Casimir inequalities for the spin-(1, 1, ½, 1, 1) Heisenberg chain of bow ties

Each cell n ∈ ℤ has spins aₙ, bₙ, cₙ, dₙ and fₙ of lengths 1, 1, ½, 1 and 1 (ħ = 1), and

H = Σₙ [4 (aₙ·cₙ + bₙ·cₙ + cₙ·dₙ + cₙ·fₙ) + 2 (aₙ·bₙ + dₙ·fₙ) + dₙ·aₙ₊₁ + fₙ·bₙ₊₁].

Bound the ground-state energy per cell, e, in exact rationals by adding angular momenta.

Bounds and percentage ranges are rounded outwards (lower ends down, upper ends up), but a fraction's decimal after ≈ is rounded to the nearest. The gap and percentages come from the printed bounds.

Averaged over n, let x = ⟨aₙ·cₙ + bₙ·cₙ + cₙ·dₙ + cₙ·fₙ⟩/4, y = ⟨aₙ·bₙ + dₙ·fₙ⟩/2 and z = ⟨dₙ·aₙ₊₁ + fₙ·bₙ₊₁⟩/2, so that e = 16x + 4y + 2z. A block here is two groups of spins, with one coupling inside each and one between them. The pairs in a group of total length A add up to [A(A + 1) − Σs(s + 1)]/2, and groups of lengths A ≥ B have a scalar product in [−B(A + 1), AB]. A block's lowest level, averaged over its images under the lattice's symmetries, is a linear inequality on the means, and a linear program combines these.

Single bonds give x ≥ −1, y ≥ −2 and z ≥ −2, so e ≥ −16 − 8 − 4 = −28.

Blocks of three spins:
- (a₁ + b₁ + c₁)² ≥ 3/4 (spin ½ or more) puts its three pairs' sum at or above (3/4 − 2×2 − 3/4)/2, so 2x + y ≥ −2 (the last optimum had −4).
- With a₁ + b₁ of length 0, 1 or 2, 4 c₁·(a₁ + b₁) + a₁·b₁ is at least 0 − 2 = −2, −4 − 1 = −5 or −6 + 1 = −5, so 8x + y ≥ −5 (was −10).
- d₁·(c₁ + a₂) ≥ −1×(3/2 + 1), so x + z ≥ −5/2 (was −3).
Then e = 3(2x + y) + (8x + y) + 2(x + z) ≥ −6 − 5 − 5 = −16. An optimal point is x = −1/2, y = −1, z = −2. Such blocks of four, five or six gain nothing in x, y and z alone.

Bring in the uncoupled p = ⟨cₙ·aₙ₊₁ + cₙ·bₙ₊₁ + dₙ·cₙ₊₁ + fₙ·cₙ₊₁⟩/4, which must cancel in the end:
- With c₁ + d₁ of length ½ or 3/2, (c₁ + d₁)·(f₁ + a₂) + 2 c₁·d₁ is at least −3/2 − 2 = −7/2 or −9/2 + 1 = −7/2, so 3x + y + z + p ≥ −7/2.
- With a₂ + b₂ of length 0, 1 or 2, −2 c₁·(a₂ + b₂) + a₂·b₂ is at least 0 − 2 = −2, −1 − 1 = −2 or −2 + 1 = −1, so y − 4p ≥ −2.
Then e = (1/3)(2x + y) + (7/6)(8x + y) + 2(3x + y + z + p) + (1/2)(y − 4p) ≥ −2/3 − 35/6 − 7 − 1 = −29/2 = −14.5. An optimal point is x = −1/2, y = −1, z = −5/4, p = 1/4.

Bring in the uncoupled q = ⟨aₙ·fₙ + bₙ·dₙ⟩/2 and r = ⟨aₙ·dₙ + bₙ·fₙ⟩/2, which must cancel in the end:
- With a₁ + b₁ + d₁ + f₁ of length 0, 1, 2, 3 or 4, 6 c₁·(a₁ + b₁ + d₁ + f₁) + a₁·b₁ + a₁·d₁ + a₁·f₁ + b₁·d₁ + b₁·f₁ + d₁·f₁ is at least −4, −9, −10, −10 or −9, so 12x + y + q + r ≥ −5.
- With a₁ + b₁ + d₁ + f₁ of length 0, 1, 2, 3 or 4, 4 c₁·(a₁ + b₁ + d₁ + f₁) + a₁·b₁ + a₁·d₁ + a₁·f₁ + b₁·d₁ + b₁·f₁ + d₁·f₁ is at least −4, −7, −7, −6 or −4, so 8x + y + q + r ≥ −7/2.
- With a₁ + b₁ and d₁ + f₁ of lengths (0, 0), (0, 1), (0, 2), (1, 0), (1, 1), (1, 2), (2, 0), (2, 1) or (2, 2), −3 (a₁ + b₁)·(d₁ + f₁) + a₁·b₁ + 3 d₁·f₁ is at least −8, −5, 1, −7, −7, −4, −5, −8 or −8, so 2y − 3q − 3r ≥ −4.
Then e = 2(3x + y + z + p) + (7/10)(12x + y + q + r) + (1/5)(8x + y + q + r) + (1/2)(y − 4p) + (3/10)(2y − 3q − 3r) ≥ −7 − 7/2 − 7/10 − 1 − 6/5 = −67/5 = −13.4. An optimal point is x = −3/8, y = −11/10, z = −3/2, p = 9/40, q = −2/5, r = 1.

All two-group blocks of up to six among seven consecutive spins (ordered a₁, b₁, c₁, d₁, f₁, a₂, …), with 12 unknowns, give e ≥ −3179/240 ≈ −13.2458 from 6 inequalities, a separate certificate that is not printed. The uncoupled p, q and r were picked with hindsight, by trying subsets of the means in this program's certificate.

From above, take products of blocks in which two groups at full length are coupled to their least total spin. The projection theorem gives the moments, and a bond between blocks has their product. Periods of 1 and 2 cells were searched.
- Single spins, repeated every cell: point a₁, f₁ up and b₁, c₁, d₁ down. Then x = (2×1/2 − 2×1/2)/4 = 0, y = −1 and z = −1, so e ≤ −6.
- Pairs, repeated every two cells: couple a₁ with c₁ to total spin ½, pointing up, so that ⟨a₁·c₁⟩ = −1, ⟨aᶻ₁⟩ = 2/3 and ⟨cᶻ₁⟩ = −1/6; likewise d₂ with c₂, pointing down; couple d₁ with f₁ to a singlet, so that ⟨d₁·f₁⟩ = −2; likewise a₂ with b₂; point f₂ up and b₁ down. Then x = (2×1/6 + 4×0 − 2×1)/8 = −5/24, y = (−2×2/3 − 2×2)/4 = −4/3 and z = (2×0 − 4/9 − 1)/4 = −13/36, so e ≤ −169/18 ≈ −9.3889.
- Up to five spins, repeated every two cells: couple a₁ with c₁ to total spin ½, pointing up, so that ⟨a₁·c₁⟩ = −1, ⟨aᶻ₁⟩ = 2/3 and ⟨cᶻ₁⟩ = −1/6; likewise d₂ with c₂, pointing down; couple d₁ + b₂ (spin 2) with f₁ + a₂ (spin 2) to a singlet, so that, for example, ⟨d₁·f₁⟩ = −3/2; point f₂ up and b₁ down. Then x = (2×1/6 + 4×0 − 2×1)/8 = −5/24, y = (−2×2/3 − 2×3/2)/4 = −13/12 and z = (−2×3/2 − 4/9 − 1)/4 = −10/9, so e ≤ −89/9 ≈ −9.8889.

Numerically, locally translation-invariant density matrices on 8 spins certify e ≥ −12.223 (2 s for the best cluster tried), and a matrix-product state of bond dimension 32 certifies e ≤ −11.958 (2 s). The gap between the rational bounds −3179/240 (from all two-group blocks) and −89/9 is 3.36, about 28% of |e| ≈ 11.958. By the numerical bounds, the rational lower bound's own error is 30 to 39% of that gap.

The matrix-product state has x = −0.3205, y = −1.0656, z = −1.2840, p = 0.1713, q = 0.1364 and r = 0.1364 (uncertified). Its excess over −67/5 is the sum of each inequality's slack times its multiplier:

inequality | slack | multiplier | product
3x + y + z + p ≥ −7/2 | 0.3602 | 2 | 0.7204
12x + y + q + r ≥ −5 | 0.3612 | 7/10 | 0.2528
8x + y + q + r ≥ −7/2 | 0.1432 | 1/5 | 0.0286
y − 4p ≥ −2 | 0.2492 | 1/2 | 0.1246
2y − 3q − 3r ≥ −4 | 1.0504 | 3/10 | 0.3151

These products, from the rounded means, add up to 1.4415.